The Ising ferromagnet in a field on the square–octagon lattice, from its Lee–Yang zeros

The infinite square–octagon lattice has sites A, B, C and D in each cell (r₁,r₂). The bonds are A–B, A–C, A–D(0,−1), B–C(−1,0), B–D, C–D and their translates, where a bare letter means cell 0. Relative to all spins up, each bond of unlike spins has weight u = e^(−2βJ) = 1/3, and each down spin z = e^(−2βh) = 1/3. Bound p = lim (ln Z)/N per site.

Bounds, including that on the zeros' angle, are rounded outwards (lower ones down, upper ones up). Gaps come from the printed numbers.

By Lee and Yang all zeros lie at z = e^(iθ), so p is the mean of g(x) = ½ ln(4/9 + (1/3)x) over x = 2 − 2cos θ in [0, 4], and g's derivatives alternate in sign. The cluster expansion p = Σ bₖzᵏ gives cₖ = ⟨cos kθ⟩ = −k bₖ, and then ⟨x⟩ = 2 − 2c₁, ⟨x²⟩ = 6 − 8c₁ + 2c₂, and so on.

A cell has four sites of coordination 3, six bonds, no triangles and one four-ring. Expanding the density of down spins on Weitz's tree of self-avoiding walks gives:
b₁ = u³, so c₁ = −1/27
b₂ = (3/2)u⁴ − 2u⁶, so c₂ = −23/729
b₃ = 3u⁵ − 9u⁷ + (19/3)u⁹, so c₃ ≈ −0.02566
b₄ = (1/4)u⁴ + 6u⁶ − (129/4)u⁸ + 50u¹⁰ − (97/4)u¹², so c₄ ≈ −0.02881
b₅ = u⁵ + 11u⁷ − 103u⁹ + 266u¹¹ − 278u¹³ + (516/5)u¹⁵, so c₅ ≈ −0.02623
b₆ = (7/2)u⁶ + (31/2)u⁸ − (605/2)u¹⁰ + (2349/2)u¹² − (3967/2)u¹⁴ + (3125/2)u¹⁶ − (2821/6)u¹⁸, so c₆ ≈ −0.02323
The next cₖ are about −0.0206, −0.0203, −0.0188, −0.0179, −0.0169, −0.0171, −0.0165, −0.0161.

For k = 0, 1, …, the moments mₖ = ⟨xᵏ⟩ begin 1, 56/27, 4544/729, 409088/19683, then about 72.7342, 261.769. The means of (4 − x)xᵏ begin 52/27, 1504/729, 81664/19683, 5527552/531441, then about 29.1680. These means, and the rules and series below, use the unrounded cₖ.

A Gauss, Radau or Lobatto rule replaces the spectrum by a few weighted nodes with the same moments up to order K, fixing none, one or both ends of x's range as nodes. The others are the roots of a polynomial that is orthogonal under the weight which vanishes at those ends. The rule integrates a Hermite interpolant of g, whose remainder has one sign, so rules with a node at 0 give lower bounds and the others upper bounds.
K = 1: Lobatto gives (13/27) g(0) + (14/27) g(4) ≈ −0.19522 + 0.14917, so p ≥ −0.047.
   Gauss gives g(56/27), so p ≤ 0.064.
K = 2: Radau gives (22/71) g(0) + (49/71) g(568/189) ≈ −0.126 + 0.127, so p ≥ 0.001.
   Radau gives (169/257) g(376/351) + (88/257) g(4) ≈ −0.073 + 0.099, so p ≤ 0.026.
K = 3: Lobatto gives (646/2871) g(0) + 0.5158 g(2.011) + 0.2592 g(4) ≈ −0.09123 + 0.02802 + 0.07457, so p ≥ 0.0113.
   Gauss, from the roots of 2673x² − 10872x + 5888, gives 0.48547 g(0.64333) + 0.51453 g(3.4240) ≈ −0.10127 + 0.11862, so p ≤ 0.0174.
K = 4: Radau, from the roots of 5589x² − 27990x + 28112, gives (306/1757) g(0) + 0.410158 g(1.39035) + 0.41568 g(3.6177) ≈ −0.07062 − 0.01982 + 0.10412, so p ≥ 0.0136.
   Radau, from the roots of 4617x² − 14184x + 5248, gives 0.38315 g(0.43025) + 0.41099 g(2.6419) + (288/1399) g(4) ≈ −0.10178 + 0.05784 + 0.05922, so p ≤ 0.0153.
K = 5: Lobatto, from the roots of 4573017x² − 18340236x + 13828064, gives 0.1404273 g(0) + 0.3403631 g(1.00664) + 0.3467371 g(3.00389) + 0.1724725 g(4) ≈ −0.05694 − 0.04229 + 0.06391 + 0.04962, so p ≥ 0.01430.
   Gauss, from the roots of 9034497x³ − 54853848x² + 84523968x − 21165568, gives 0.31514 g(0.30935) + 0.340427 g(2.02805) + 0.344433 g(3.73420) ≈ −0.094901 + 0.019360 + 0.090283, so p ≤ 0.01475.

Gaps are relative to the last row's midpoint, p ≈ 0.0145, and some odd K are skipped.
K | p ≥ | p ≤ | gap/p
6 | 0.01446 | 0.01460 | 0.97%
7 | 0.014513 | 0.014551 | 0.26%
8 | 0.014527 | 0.014539 | 0.083%
10 | 0.01453239 | 0.01453338 | 0.0068%
12 | 0.014532861 | 0.014532954 | 0.00064%
14 | 0.0145329052 | 0.0145329141 | 6.1×10⁻⁵%
These rules and 14 exact moments took 0.4 s. Up to K = 1 the lower rules don't beat the trivial p ≥ 0. The cluster expansion begins 1/81 + 23/13122 + 505/1594323 + 15311/172186884 ≈ 0.01450. Over a range of z, until the bounds grow wide, K = 8 gives:
z | p ≥ | p ≤
1/10 | 0.003870 | 0.003871
1/4 | 0.010412 | 0.010414
1/3 | 0.014527 | 0.014539
1/2 | 0.02402 | 0.02444

The magnetization is M = ⟨(8/9)/(4/9 + (1/3)x)⟩. That function's derivatives have the opposite signs, so the K = 14 rules swap sides and give 0.96537810 ≤ M ≤ 0.96537838. The lowest node of the upper rule for p, x = 0.06024, proves that zeros come within 0.247 radians of z = 1.